Boundary terms in a cluster bound for the Hubbard model on the dimerized chain at n = 1

Spin-½ electrons move on an infinite one-dimensional lattice with sites A and B in each cell. Each cell's bonds, with the far end's cell offset in brackets, are of two types:
  α (strong): A–B, with t = 1
  β (weak): B–A(1), with t = 0.7
Each site has two bonds.

  H = −Σ_bonds t T_ij + Σ_sites (U/2) q_i²,

with T_ij = Σ_σ (c†_iσ c_jσ + h.c.) and q_i = n_i − 1. Here U = 10. There is n = 1 electron per site, and e is the ground-state energy per site.

Take the cluster A0 B0 A1 B1 A2 B2, with sites numbered 1 to 6 in that order. Sites are named by position, so B1 is site B of cell 1. Which equalities between the means of equivalent operators raise its lower bound on e most, starting from equal weights?

Bounds are rounded outwards (lower ones down, upper ones up). Gaps and percentages come from the printed numbers.

Averaging a ground state over the lattice's symmetries keeps its energy and gives equivalent terms equal means. All sites are equivalent. So if a cluster operator h has the same total coefficient, for each type of term, as one cell of H, then 2e = ⟨h⟩, which is at least the lowest level λ of h over all sectors of particle number and Sᶻ. Particle–hole symmetry makes a chemical potential unnecessary. A cluster's means refer to the lowest state of h, or to a mixture if there are several. The cluster has the bonds α 12 34 56, β 23 45. Equal weights give
  h = −(1/3)(T_12 + T_34 + T_56) − 0.35(T_23 + T_45) + (5/3)(q_1² + q_2² + q_3² + q_4² + q_5² + q_6²),
and e ≥ −0.24727. The largest sector has 400 states. Some of the means that should agree are (uncertified)
  q_1² 0.033, q_2² 0.053, q_3² 0.051;
  T_12 0.666, T_34 0.614.

Upper bounds come from trial states. Uncorrelated sites, filled at random so as to minimize just the on-site terms, have energy 0. A Hartree–Fock state (local spins up to 0.49, hardly any net spin) gives e ≤ −0.14802. A matrix-product state of bond dimension 16 gives e ≤ −0.22199. A gap is the distance from a lower bound to −0.22199, relative to the energy 0.22199 gained over the uncorrelated sites.

If operators F and G are equivalent in the lattice, a multiple of F − G may be added to h, and the best one forces ⟨F⟩ = ⟨G⟩. Below, operators are averaged over the permutations generated by (1 6)(2 5)(3 4). We write S_i for the spin at i, Y_ij = Σ_σ (c†_iσ c_jσ + h.c.)(n_i,−σ − n_j,−σ)² and S_ij = ½ c†_i σ c_j + h.c. (σ being the Pauli matrices). For the five types of operator whose means disagree most, among simple ones on up to three orbitals, imposing just the most violated relation gives
  S_3·S_4 − S_1·S_2, with mean 0.075: e ≥ −0.24329;
  Y_12 − Y_34, with mean 0.060: e ≥ −0.24692;
  T_12 − T_34, with mean 0.052: e ≥ −0.24702;
  S_1·S_3 − S_2·S_4, with mean 0.029: e ≥ −0.24525;
  q_2² − q_1², with mean 0.020: e ≥ −0.22786.
Each step below makes such trials and keeps the best, reoptimizing all coefficients. An arrow is a translation, and ~ another symmetry.
step | F | G | their sites | ⟨F⟩, ⟨G⟩ before | both after | lower bound | its rise as a share of the starting gap
1 | q_2² | q_1² | B0 ~ A0 | 0.053, 0.033 | 0.044 | −0.22786 | 77%
2 | S_3·S_4 | S_1·S_2 | A1 B1 → A0 B0 | −0.640, −0.675 | −0.671 | −0.22571 | 8.5%
3 | S_3·S_24 | S_2·S_13 | A1 B0 B1 ~ B0 A0 A1 | −0.034, −0.084 | −0.047 | −0.22419 | 6.0%
4 | Y_12 | Y_34 | A0 B0 → A1 B1 | 0.722, 0.683 | 0.707 | −0.22405 | 0.6%
5 | T_34 | T_12 | A1 B1 → A0 B0 | 0.718, 0.714 | 0.712 | −0.22332 | 2.9%

At step 3 the largest mismatch, 0.055 between T_12 and T_34, would have gained 0.00026, against 0.00152 for the one kept. Steps 2, 3 and 4 bring in operators that h did not contain. Rounded to three decimals, the final certificate adds to h
  3.061(q_2² − q_1²) + 0.186(S_3·S_4 − S_1·S_2) + 0.198(S_3·S_24 − S_2·S_13) + 0.822(Y_12 − Y_34) + 0.808(T_34 − T_12).
With 0, 1, 2, … electrons the lowest levels are about 10.00, 6.55, 3.13, 1.03, −0.409, −0.426, −0.447, −0.426, −0.409, 1.03, 3.13, 6.55, 10.00. The proved minimum gives e ≥ −0.44664/2 = −0.22332.

Optimizing the weights of H's terms imposes 3 relations and gives −0.22351. Whole families, with P_ij = c†_i↑ c†_i↓ c_j↓ c_j↑ + h.c., X_ij = Σ_σ (c†_iσ c_jσ + h.c.)(n_i,−σ − ½) and R_kij = c†_k↑ c†_k↓ (c_i↓ c_j↑ + c_j↓ c_i↑) + h.c., add to that:
family | more relations | lower bound | share of that gap closed
+ Y_ij | 1 | −0.22335 | 11%
+ S_k·S_ij | 2 | −0.22335 | 11%
+ q_k² S_i·S_j | 6 | −0.22336 | 10%
+ q_k² T_ij | 4 | −0.22337 | 9.2%
+ P_ij | 2 | −0.22339 | 7.9%
+ X_ij | 2 | −0.22339 | 7.9%
+ q_i² q_j² | 2 | −0.22341 | 6.6%
+ q_i q_j | 2 | −0.22342 | 5.9%
+ R_kij | 2 | −0.22343 | 5.3%
+ q_k T_ij | 2 | −0.22344 | 4.6%
+ S_i·S_j | 2 | −0.22345 | 3.9%
+ the families on up to two orbitals together | 11 | −0.22329 | 14%
+ the families on up to three orbitals together | 27 | −0.22328 | 15%
The first eight families' largest mismatches at the optimized weights are Y_12 0.707 against Y_34 0.704; S_2·S_13 −0.031 against S_3·S_24 −0.042; q_3² S_4·S_5 −0.002 against q_1² S_2·S_3 −0.003; q_3² T_14 −0.012 against q_2² T_14 −0.014; P_13 −0.0003 against P_24 −0.001; X_24 0.029 against X_31 0.024; q_2² q_4² 0.0022 against q_1² q_3² 0.0019; q_1 q_3 −0.0003 against q_2 q_4 −0.001.
The last row took 0.3 s from a warm start, and the five chosen relations reach 99.8% of its gain over their starting point.

Result: −0.22328 ≤ e ≤ −0.22199, a gap of 0.58%. The lower bound comes from adding the families on up to three orbitals together, by a separate certificate that is not shown. The best mean-field energy found, −0.14802, is too high by 0.07397 to 0.07526.